Two spinless fermions on a ring with a lattice of two wells

Two spinless fermions (ħ = m = 1) move in the continuum on a ring of circumference 4, with −2 ≤ x ≤ 2, in the potential v(x) = −0.2 cos(πx). They have the softened dipolar repulsion w(r) = 2/(r² + 1)^(3/2) along the chord r = (4/π)|sin(πΔx/4)|. E is the lowest level without flux. What does a flux Φ of half a quantum do?

Bounds, including those on w and one-particle levels, are rounded outwards (lower ones down, upper ones up). Tabulated gaps come from the printed numbers.

The lowest one-particle levels are:
Φ | orbital | free wavenumber | energy to first order in v | certified at least
0 | 1 | 0 | 0 + 0 | −0.005
0 | 2, 3 | ±(1/2)π | 1.234 + 0 ± 0.100 | 1.132, 1.332
0 | 4, 5 | ±π | 4.935 + 0 ± 0 | 4.934, 4.938
½ | 1, 2 | ±(1/4)π | 0.308 + 0 ± 0 | 0.303, 0.303
½ | 3, 4 | ±(3/4)π | 2.776 + 0 ± 0 | 2.779, 2.779
Dropping w gives E ≥ −0.005 + 1.132 = 1.127, and w ≥ w(4/π) ≥ 0.471 raises that to 1.598.

A preliminary trial state gives E ≤ 1.77. Bazley's inequality w ≥ P[P(w + c)⁻¹P]⁻¹P − c holds for any projection P and shift c > 0. If P keeps the orbital products with energy under the cutoff 1.77 + c, all others stay at or above 1.77, and a finite matrix gives the bound. For the orbitals (1,2) alone, ⟨w⟩ ≈ 1.017 − 0.366 ≈ 0.651 would become 1/0.2750 − 3 ≈ 0.636 at c = 3. The cutoff 4.77 keeps (1,2), (1,3) and (2,3), where 1/(w + 3) ≈ [[0.275, 0, 0], [0, 0.274, 0], [0, 0, 0.258]]. From unrounded entries and orbital energies, H becomes [[1.7649, 0, 0], [0, 1.9829, 0], [0, 0, 3.3481]], which gives 1.764. The final trial state's main configurations in the first eight orbitals have these uncertified weights.
orbitals | energy | in that matrix's lowest state | in the final trial state
(1,2) | −0.005 + 1.132 = 1.127 | 1.0000 | 0.9980
(2,5) | 1.132 + 4.938 = 6.070 | left out | 0.0010
(3,4) | 1.332 + 4.934 = 6.266 | left out | 0.0009
all others | – | under 0.0005 | 0.0001

Rayleigh–Ritz gives upper bounds, and gaps are relative to w's effect, 0.642.
c | cutoff | states | lower | upper | gap | time
3 | 4.77 | 3 | 1.764 | 1.781 | 2.6% | 20 ms
10 | 11.77 | 12 | 1.76903 | 1.76933 | 0.047% | 20 ms
30 | 31.77 | 37 | 1.7691212 | 1.7691220 | 0.00012% | 20 ms
So 1.7691212 ≤ E ≤ 1.7691220. Even without w, the enclosures of the orbital energies would leave a gap of 3.0×10⁻⁷. The trial state has ⟨w⟩ ≈ 0.630 and largest natural occupations 0.999, 0.999, 0.001, 0.001.

The same method encloses the other state.
state | bound without w | main orbitals and weight | lower | upper | minus E
lowest level at Φ = ½ | 0.606 | degenerate | 1.2544000 | 1.2544008 | [−0.5147220, −0.5147204]
The flux lowers the ground state by between 0.5147204 and 0.5147220.

Other repulsions give:
w | ground state at Φ = 0 | at Φ = ½ | shift
0.2/(r² + 1)^(3/2) | [1.19367, 1.19368] | [0.67195, 0.67196] | [−0.52173, −0.52171]
0.5/(r² + 1)^(3/2) | [1.29078, 1.29079] | [0.77033, 0.77034] | [−0.52046, −0.52044]
1/(r² + 1)^(3/2) | [1.45152, 1.45153] | [0.93308, 0.93309] | [−0.51845, −0.51843]
3/(r² + 1)^(3/2) | [2.08200, 2.08202] | [1.57062, 1.57063] | [−0.51140, −0.51137]